Three protons and three neutrons in the 0d5/2 shell with J = 0 and J = 1 pairing: bounds on the lowest T = 0 level

Three protons and three neutrons occupy one j = 5/2 orbit, a finite basis of 12 states, as in the simplest model of ²²Na on a ¹⁶O core. In MeV,
H = −n₀ − n₁,
where n_J counts the pairs of angular momentum J = 0, …, 5 (isospin 1 for even J, 0 for odd). Bound E, the lowest of the 19 levels with isospin T = 0 and any total spin I.

Bounds are rounded outwards (lower ones down, upper ones up). Gaps and percentages come from the printed numbers.

⟨H⟩ depends only on the mean n_J ≥ 0, so minimizing it under any conditions that every state obeys bounds E from below. There are 6·5/2 = 15 pairs, so E ≥ 15·(−1) = −15. Written as a sum over pairs, T² fixes Y = n₀ + n₂ + n₄ at T(T + 1)/2 + 3·6·4/8 = 9. These sum rules still give −15.00, at n₀ = 9 and n₁ = 6.

The square of the rank-k multipole operator (k = 1, …, 5) can't be negative. Recoupled into pairs, it is G_k = 6 + 2 Σ R_k(J) n_J ≥ 0, with R_k(J) = −6(−1)^J{5/2 5/2 J; 5/2 5/2 k} (a 6j symbol). The isovector one (k ≥ 1) is G′_k = 18 + 2 (Σ_(J even) − 3 Σ_(J odd)) R_k(J) n_J ≥ 0. The SO(5) quasi-spin Casimir gives n₀ = [(6 − v)(12 − v)/4 + t(t + 1)]/6 at seniority v and reduced isospin t. State counting allows (v, t) = (2, 0), (4, 1) and (6, 0), with n₀ = 5/3, 1 and 0, so n₀ ≤ 5/3.

Of these 11 inequalities the minimum violates five. Each step imposes the violated one that raises the bound most. Only the closest runners-up are named, and bounds come from the unrounded minima.
1. G₁ = 6 − (70 n₀ + 62 n₁ + 46 n₂ + 22 n₃ − 10 n₄ − 50 n₅)/35 is −22.6 there. Imposing G₁ ≥ 0 gives E ≥ −7.50, at n₀ = 15/2, n₄ = 3/2 and n₅ = 6. In its place, n₀ ≤ 5/3 would give −7.67, G′₅ (which was −26) would give −8.97 and G₃ (which was −16) would give −9.43.
2. G₃ = 6 − (210 n₀ + 66 n₁ − 87 n₂ − 79 n₃ + 95 n₄ − 25 n₅)/105 is −8.93 there. Imposing G₃ ≥ 0 gives E ≥ −5.00, at n₀ = 5, n₂ = 25/7, n₄ = 3/7 and n₅ = 6. In its place, n₀ ≤ 5/3 would give −5.84, G₅ (which was −9.0) would give −6.63 and G′₁ (which was −22) would give −6.81.
3. Imposing n₀ ≤ 5/3 gives E ≥ −4.42, at n₀ = 5/3, n₁ = 250/91, n₂ ≈ 2.84, n₄ = 409/91 and n₅ = 296/91. In its place, G′₁ (which was −22) would give −4.63.
4. G′₂ = 18 + (70 n₀ − 138 n₁ + 7 n₂ + 87 n₃ − 35 n₄ − 75 n₅)/35 is −0.40 there. Imposing G′₂ ≥ 0 gives E ≥ −4.39, at n₀ = 5/3, n₁ = 19/7, n₂ = 235/84, n₃ = 1/12, n₄ = 127/28 and n₅ = 269/84.
Now all 11 hold. The linear program's multipliers give a certificate, in which no term after the first is negative in this sector. Using Σ n_J = 15,
H = −92/21 + (9/40) G₁ + (3/20) G₃ + (4/7) (5/3 − n₀) + (1/12) G′₂ + (1/3) (Y − 9) ≥ −92/21.
Leaving out one group at a time, the linear program falls to −4.84 without the odd-rank G_k, to −4.63 without seniority and to −4.42 without the G′_k, and can spare the even-rank G_k.

Trial states in this sector bound E from above. The best T = 0 vector in 48 determinants (30 ms), with n_J ≈ 1.64, 1.64, 2.61, 1.81, 4.75, 2.54, gives E ≤ −3.28. The best vector's excess of 1.11 MeV over −4.39 comes from the certificate's terms (multiplier times value in the unrounded state), led by (1/12)·9.63 for G′₂ (72%), (3/20)·1.51 for G₃ (20%) and (9/40)·0.229 for G₁ (5%). The other 3% is rounding and smaller terms.

For O of the form a†a†a† (T1) or a†a†a (T2), the three-body terms of O†O + OO† ≥ 0 cancel, which leaves 25 matrix conditions on the n_J, of size ≤ 6. Step 4 violates 13, above all T2 at rank 1/2 and isospin 1/2. That one implies −57 n₀ − 131 n₁ + 131 n₂ + 248 n₃ − 65 n₄ − 12 n₅ ≥ 0, where step 4 has −397, and this cut alone gives −3.64. With all 25, a minimum (uncertified) has n_J ≈ 1.67, 1.93, 3.09, 1.08, 4.24, 2.99.
conditions | E ≥ | gap | time
sum rules | −15.00 | 644% | <1 ms
linear program | −4.39 | 61% | 1 ms
+ T1 | −3.86 | 32% | 20 ms
+ T2 | −3.60 | 18% | 40 ms
Gaps to the upper bound are shares of the 1.82 MeV of binding below −1.46, the mean energy of all T = 0 states. So −3.60 ≤ E ≤ −3.28 MeV, with the lower bound from the T2 row, whose own certificate isn't printed.

With three protons, other numbers of neutrons and the least isospin that each allows, the two lower bounds and the upper one are:
neutrons | levels | linear program | + T1, T2 | E ≤
1 | 13 | −2.38 | −2.08 | −1.69
2 | 24 | −3.58 | −3.19 | −2.69
3 | 19 | −4.39 | −3.60 | −3.28
4 | 24 | −4.58 | −4.19 | −3.69
5 | 13 | −4.38 | −4.08 | −3.69
The second difference E(2) + E(4) − 2E(3) is therefore between −0.82 and 0.82 MeV. Its sign is left open.